A sum of squares for the transverse-field Ising model on the complete bipartite graph of 3 + 3 sites

Each site has a spin ½ with Pauli matrices X, Y, Z, and a string is a product of these. Enclose the lowest eigenvalue E₀ of
  (a) H = 3Z₁Z₄ + 3Z₁Z₅ + 3Z₁Z₆ + 3Z₂Z₄ + 3Z₂Z₅ + 3Z₂Z₆ + 3Z₃Z₄ + 3Z₃Z₅ + 3Z₃Z₆ − X₁ − X₂ − X₃ − X₄ − X₅ − X₆
  (b) H = 2Z₁Z₄ + 3Z₁Z₅ + 3Z₁Z₆ + 3Z₂Z₄ + Z₂Z₅ + Z₂Z₆ + 3Z₃Z₄ + Z₃Z₅ + Z₃Z₆ − 2X₁ − 2X₂ − 2X₃ − 2X₄ − 2X₅ − 2X₆

Bounds are rounded outwards (lower ones down, upper ones up). Unless stated otherwise, percentages come from the rounded numbers as printed.

(a) Giving each term its own lowest eigenvalue, E₀ ≥ −33. The aim is to write the energy as a constant plus squares A†A, whose means cannot be negative. H is unchanged by the site permutations (1 4 2 5 3 6) and (1 2). Average the ground state over the group that these generate, and write ≃ between operators that then have equal means. Then H ≃ 27Z₁Z₄ − 6X₁. In A†A, two strings with real coefficients leave a cross term only if they commute, and a relative factor i reverses that. Take
  A₁ = 2 − Z₂Z₄ + 6Z₃Z₄ − iY₃Z₄ + 3Z₄Z₅
    A₁†A₁ = 51 − 4Z₂Z₄ + 24Z₃Z₄ + 12Z₄Z₅ − 12Z₂Z₃ − 6Z₂Z₅ − 12X₃ + 36Z₃Z₅ ≃ 51 + 50Z₁Z₄ − 12X₁
Let W = A₁†A₁, and compare it with the energy term by term:
operator | coefficient in W | in 2H
Z₁Z₄ | 50 | 54
X₁ | −12 | −12
1 | 51 | 0
So 2H ≃ W − 51 + 4Z₁Z₄. As ⟨W⟩ ≥ 0 and no string's mean exceeds 1 in size, E₀ ≥ (−51 − 4)/2 = −55/2 = −27.5.

For an upper bound, take the uniform mixture with Z₁Z₄ = Z₃Z₄ = Z₁Z₅ = Z₂Z₅ = Z₂Z₆ = −1. Only products of the fixed strings have nonzero means, so ⟨Z₁Z₆⟩ = ⟨Z₂Z₄⟩ = ⟨Z₃Z₅⟩ = ⟨Z₃Z₆⟩ = −1, ⟨X₁⟩ = ⟨X₂⟩ = ⟨X₃⟩ = ⟨X₄⟩ = ⟨X₅⟩ = ⟨X₆⟩ = 0. This gives ⟨H⟩ = 3·(−1) + 3·(−1) + 3·(−1) + 3·(−1) + 3·(−1) + 3·(−1) + 3·(−1) + 3·(−1) + 3·(−1) = −27.

Hence −27.5 ≤ E₀ ≤ −27, a gap of 1.9% of the trial energy's depth below the spectrum's mean (at 0). Numerically (uncertified) E₀ ≈ −27.3339, so the upper bound has 67% of the slack.

(b) Term by term, E₀ ≥ −30. H is unchanged by the site permutations (1 4)(2 5 3 6) and (2 3). Average the ground state over the group that these generate, and write ≃ between operators that then have equal means. Then H ≃ 2Z₁Z₄ + 12Z₁Z₅ + 4Z₂Z₅ − 4X₁ − 8X₂. Take
  A₁ = 7 + 3Z₂Z₅ + 2Z₃Z₅ − 4X₅ − 3iY₁Z₄ + 3iY₁Z₅ − 2Z₅Z₆
    A₁†A₁ = 100 + 42Z₂Z₅ + 28Z₃Z₅ − 56X₅ − 28Z₅Z₆ + 12Z₂Z₃ − 12Z₂Z₆ − 8Z₃Z₆ − 24Y₁Y₅ − 18Z₄Z₅ ≃ 100 + 50Z₂Z₅ − 56X₂ − 16Z₂Z₃ − 24Y₁Y₅ − 18Z₁Z₂
  A₂ = Z₁ + 10Z₄ + Z₂ + 8Z₃ − 4iY₃ − 3iY₄
    A₂†A₂ = 191 + 20Z₁Z₄ + 2Z₁Z₂ + 16Z₁Z₃ + 20Z₂Z₄ + 160Z₃Z₄ − 60X₄ + 16Z₂Z₃ − 64X₃ + 24Y₃Y₄ ≃ 191 + 20Z₁Z₄ + 18Z₁Z₂ + 180Z₁Z₅ − 60X₁ + 16Z₂Z₃ − 64X₂ + 24Y₁Y₅
Let W = A₁†A₁ + A₂†A₂:
operator | in W | in 15H
Z₁Z₄ | 20 | 30
Z₁Z₅ | 180 | 180
Z₂Z₅ | 50 | 60
X₁ | −60 | −60
X₂ | −56 − 64 = −120 | −120
Z₂Z₃ | −16 + 16 = 0 | 0
Y₁Y₅ | −24 + 24 = 0 | 0
Z₁Z₂ | −18 + 18 = 0 | 0
1 | 100 + 191 = 291 | 0
So 15H ≃ W − 291 + 10Z₁Z₄ + 10Z₂Z₅. Thus E₀ ≥ (−291 − 10 − 10)/15 = −311/15 ≥ −20.7334.

For an upper bound, take these blocks side by side (unnormalized, with Z = 1 on ↑):
  7|↑⟩ + |↓⟩ on site 1, with ⟨X₁⟩ = 7/25, ⟨Z₁⟩ = 24/25
  5|↑⟩ + |↓⟩ on site 2, with ⟨X₂⟩ = 5/13, ⟨Z₂⟩ = 12/13
  5|↑⟩ + |↓⟩ on site 3, with ⟨X₃⟩ = 5/13, ⟨Z₃⟩ = 12/13
  |↑⟩ + 7|↓⟩ on site 4, with ⟨X₄⟩ = 7/25, ⟨Z₄⟩ = −24/25
  |↑⟩ + 5|↓⟩ on site 5, with ⟨X₅⟩ = 5/13, ⟨Z₅⟩ = −12/13
  |↑⟩ + 5|↓⟩ on site 6, with ⟨X₆⟩ = 5/13, ⟨Z₆⟩ = −12/13
A term's mean is the product of its parts' means in the blocks. This gives ⟨H⟩ = 2·(24/25)·(−24/25) + 3·(24/25)·(−12/13) + 3·(24/25)·(−12/13) + 3·(12/13)·(−24/25) + (12/13)·(−12/13) + (12/13)·(−12/13) + 3·(12/13)·(−24/25) + (12/13)·(−12/13) + (12/13)·(−12/13) − 2·(7/25) − 2·(5/13) − 2·(5/13) − 2·(7/25) − 2·(5/13) − 2·(5/13) ≤ −20.0822.

Hence −20.7334 ≤ E₀ ≤ −20.0822, a gap of 3.2% of the trial energy's depth below the spectrum's mean (at 0). Numerically E₀ ≈ −20.1637, so the lower bound has 87% of the slack. Of the unrounded lower bound's slack in the ground state, in shares rounded to add up, the squares in turn hold 51%, 18%, and the leftover terms 31%.